Building Bazley's bound for ¹A₁, ³B₂ and ¹B₂ in Li₂H₂⁶⁺ (R × 5R/4 rectangle, R = 1.25 bohr)

Two electrons move in the continuum around fixed nuclei: Li(1), Li(2), H(1) and H(2) go round a rectangle, whose side Li(1)–Li(2) is R and whose side Li(2)–H(1) is 5R/4, where R = 1.25. In atomic units Ĥ = h₁ + h₂ + 1/r₁₂, with h = −∇²/2 − 3/r_Li(1) − 3/r_Li(2) − 1/r_H(1) − 1/r_H(2). Energies omit the nuclear repulsion, 1/1.25 + 9/1.25 + 2·3/1.5625 + 2·3/2.001 ≈ 14.839. The point group is C2v, with Li(1) at (0, −0.63, −0.39), Li(2) at (0, 0.63, −0.39), H(1) at (0, 0.63, 1.17) and H(2) at (0, −0.63, 1.17). In each of the sectors ¹A₁ (totally symmetric), ³B₂ (transforming like y) and ¹B₂, the levels are E₀ ≤ E₁ ≤ …, with each multiplet counted once. Which configurations carry the lower bound on E₀?

Bounds are rounded outwards (lower ones down, upper ones up). Gaps and percentages come from the printed numbers.

The states of h below −1.66 are counted by the eigenvalues above 1 of its Birman–Schwinger kernel. Expanding that in 2024 Sturmians, with a bound on the rest, shows that eigenvalue number 28 is at most 0.972, so there are only 27: 11×a₁ + 7×b₂ + 6×b₁ + 3×a₂. Gaussian orbitals |i⟩ approximate those, and 5×a₁ + 2×b₁ + 4×b₂ + a₂ more, marked °, allow for correlation. Bounds on their residuals prove h ≥ Σ eᵢ|i⟩⟨i| − 1.66(1 − P), where P projects on all 39. These are the main ones used below, with their radius about the centre of charge, their mean inverse distance from each kind of centre (which shows where they sit) and their e:

orbital | √⟨r²⟩ | ⟨1/r_Li(1)⟩ | ⟨1/r_H(1)⟩ | e
1a₁ | 0.831 | 1.88 | 0.59 | −8.550
1b₂ | 0.928 | 2.03 | 0.57 | −7.434
2a₁ | 1.23 | 0.81 | 1.07 | −4.961
3a₁ | 1.7 | 0.80 | 0.58 | −3.718
4a₁ | 1.4 | 0.99 | 0.55 | −3.597
5a₁ | 1.7 | 0.71 | 0.72 | −3.123
3b₂ | 2.0 | 0.73 | 0.42 | −2.972
7a₁ | 2.3 | 0.57 | 0.55 | −2.215
8a₁ | 3.0 | 0.46 | 0.38 | −2.064
13a₁° | 2.0 | 1.10 | 0.56 | −0.995
16a₁° | 2.0 | 1.49 | 0.60 | −0.522
11b₂° | 1.9 | 1.63 | 0.56 | −0.281

Without repulsion a configuration has its bare energy, the sum of its e. A state with an electron outside P is only known to lie above −8.550 − 1.66 = −10.210, a ceiling on every bound from these orbitals. Bazley's projection restores part of the repulsion: by Cauchy–Schwarz, 1/r₁₂ is at least the operator that is (Q r₁₂ Q)⁻¹ on a set Q of configurations and 0 elsewhere, so that replacement lowers every level. A bound is set either by an eigenvalue of the matrix inside Q or by something left outside. Q starts from the lowest configuration. Each later step adds the lowest one outside if that holds the bound down, and otherwise the one that gains most at that step. The first few give a certificate: with their bare energies D on a diagonal and a rounded matrix M ≥ Q r₁₂ Q, completing squares in D + M⁻¹ − x leaves as many negative ones as there are eigenvalues below x. That is done with the exact M⁻¹ and shown rounded, without terms under 0.0005, and rounding M and x can leave it a little below the table's row for the same configurations. The conclusions use each table's last row, and not these short certificates.

¹A₁ has 16·17/2 (a₁⊗a₁) + 11·12/2 (b₂⊗b₂) + 8·9/2 (b₁⊗b₁) + 4·5/2 (a₂⊗a₂) = 248 configurations. From above, 256 correlated Gaussians give −15.8459, which leaves 1.2541 to recover from bare (1a₁)².

added to Q | its bare energy | bound set by | E₀ ≥ | recovered
(1a₁)² | −8.550 − 8.550 = −17.100 | Q's matrix | −16.060 | 82.9%
(1b₂)² | −7.434 − 7.434 = −14.868 | Q's matrix | −16.000 | 87.7%
1a₁ 3a₁ | −8.550 − 3.718 = −12.268 | Q's matrix | −15.985 | 88.9%
1a₁ 4a₁ | −8.550 − 3.597 = −12.147 | Q's matrix | −15.980 | 89.3%
1a₁ 16a₁° | −8.550 − 0.522 = −9.072 | Q's matrix | −15.975 | 89.7%
1a₁ 8a₁ | −8.550 − 2.064 = −10.614 | Q's matrix | −15.971 | 90.0%
1a₁ 13a₁° | −8.550 − 0.995 = −9.545 | Q's matrix | −15.965 | 90.5%
all 248 |  | Q's matrix | −15.899 | 95.8%

For the first three, with x = −15.987:

rows of M | rows of M⁻¹, to four decimals | diagonal of D + M⁻¹ − x
0.962  −0.320  −0.153 | 1.1724  0.3483  0.1072 | 0.0594
−0.320  1.071  0.020 | 0.3483  1.0374  0.0202 | 2.1564
−0.153  0.020  1.608 | 0.1072  0.0202  0.6318 | 4.3508

The quadratic form is about 4.351(v₃ + 0.025v₁ + 0.005v₂)² + 2.156(v₂ + 0.161v₁)² + 0.0007v₁². Outside Q nothing is below 1a₁ 2a₁ at −13.511, so E₀ ≥ −15.987, against the table's −15.985.

³B₂ has 16·11 (a₁⊗b₂) + 8·4 (b₁⊗a₂) = 208 configurations. From above, 256 correlated Gaussians give −15.1633, which leaves 0.8207 to recover from bare 1a₁ 1b₂.

added to Q | its bare energy | bound set by | E₀ ≥ | recovered
1a₁ 1b₂ | −8.550 − 7.434 = −15.984 | Q's matrix | −15.240 | 90.7%
1b₂ 4a₁ | −7.434 − 3.597 = −11.031 | Q's matrix | −15.220 | 93.1%
1b₂ 13a₁° | −7.434 − 0.995 = −8.429 | Q's matrix | −15.216 | 93.6%
1b₂ 7a₁ | −7.434 − 2.215 = −9.649 | Q's matrix | −15.211 | 94.2%
1b₂ 3a₁ | −7.434 − 3.718 = −11.152 | Q's matrix | −15.207 | 94.7%
1b₂ 8a₁ | −7.434 − 2.064 = −9.498 | Q's matrix | −15.204 | 95.0%
1a₁ 3b₂ | −8.550 − 2.972 = −11.522 | Q's matrix | −15.201 | 95.4%
all 208 |  | Q's matrix | −15.179 | 98.1%

For the first three, with x = −15.217:

rows of M | rows of M⁻¹, to four decimals | diagonal of D + M⁻¹ − x
1.344  −0.249  −0.106 | 0.7713  0.1248  0.0518 | 0.0043
−0.249  1.585  −0.111 | 0.1248  0.6538  0.0465 | 4.8398
−0.106  −0.111  1.844 | 0.0518  0.0465  0.5481 | 7.3361

The quadratic form is about 7.336(v₃ + 0.007v₁ + 0.006v₂)² + 4.839(v₂ + 0.026v₁)² + 0.0007v₁². Outside Q nothing is below 1b₂ 2a₁ at −12.395, so E₀ ≥ −15.217, against the table's −15.216.

¹B₂ has 16·11 (a₁⊗b₂) + 8·4 (b₁⊗a₂) = 208 configurations. From above, 256 correlated Gaussians give −14.1859, which leaves 1.7981 to recover from bare 1a₁ 1b₂.

added to Q | its bare energy | bound set by | E₀ ≥ | recovered
1a₁ 1b₂ | −8.550 − 7.434 = −15.984 | Q's matrix | −14.562 | 79.1%
1a₁ 3b₂ | −8.550 − 2.972 = −11.522 | Q's matrix | −14.544 | 80.1%
1b₂ 3a₁ | −7.434 − 3.718 = −11.152 | Q's matrix | −14.533 | 80.7%
1a₁ 11b₂° | −8.550 − 0.281 = −8.831 | Q's matrix | −14.522 | 81.3%
1b₂ 4a₁ | −7.434 − 3.597 = −11.031 | Q's matrix | −14.511 | 81.9%
1b₂ 5a₁ | −7.434 − 3.123 = −10.557 | Q's matrix | −14.502 | 82.4%
1b₂ 16a₁° | −7.434 − 0.522 = −7.956 | Q's matrix | −14.491 | 83.0%
all 208 |  | Q's matrix | −14.336 | 91.7%

For the first three, with x = −14.536:

rows of M | rows of M⁻¹, to four decimals | diagonal of D + M⁻¹ − x
0.704  −0.138  −0.087 | 1.4550  0.1175  0.0934 | 0.0070
−0.138  1.911  −0.255 | 0.1175  0.5436  0.0888 | 3.5576
−0.087  −0.255  1.676 | 0.0934  0.0888  0.6150 | 3.9990

The quadratic form is about 3.999(v₃ + 0.023v₁ + 0.022v₂)² + 3.556(v₂ + 0.032v₁)² + 0.0011v₁². Outside Q nothing is below 1b₂ 2a₁ at −12.395, so E₀ ≥ −14.536, against the table's −14.533.

Taking out of the full Q every configuration with an orbital of one symmetry lowers the bounds by:

orbitals | ¹A₁ | ³B₂ | ¹B₂
a₁ | 1.201 (to bare (1a₁)²) | 0.805 (to bare 1a₁ 1b₂) | 1.648 (to bare 1a₁ 1b₂)
b₂ | 0.077 | 0.805 (to bare 1a₁ 1b₂) | 1.648 (to bare 1a₁ 1b₂)
b₁ | 0.011 | 0.002 | 0.019
a₂ | 0.002 | 0.002 | 0.019

The full bounds took 41 s. In the vector that attains each (uncertified), the slack comes from the projected repulsion and from replacing h by e. Those two parts reach from the unrounded bound up to that vector's own true energy, and so need not add up to the gap to the Gaussians' upper bound. That gap is also given relative to the ionization energy (the ion's ground energy, from a separate trial function, less this level's upper bound: −8.547 + 15.845 = 7.298 for ¹A₁, −8.547 + 15.163 = 6.616 for ³B₂, −8.547 + 14.185 = 5.638 for ¹B₂).

sector | leading weights | true − projected repulsion | ⟨h₁ + h₂⟩ − bare | gap
¹A₁ | (1a₁)² 0.960, (1b₂)² 0.035, 1a₁ 3a₁ 0.0010 | 1.1526 − 1.1000 = 0.0526 | 0.0078 | 0.0531 (0.73%)
³B₂ | 1a₁ 1b₂ 0.998, 1b₂ 4a₁ 0.00093 | 0.8019 − 0.7944 = 0.0075 | 0.0086 | 0.0157 (0.24%)
¹B₂ | 1a₁ 1b₂ 0.985 | 1.7307 − 1.5742 = 0.1565 | 0.0132 | 0.1501 (2.7%)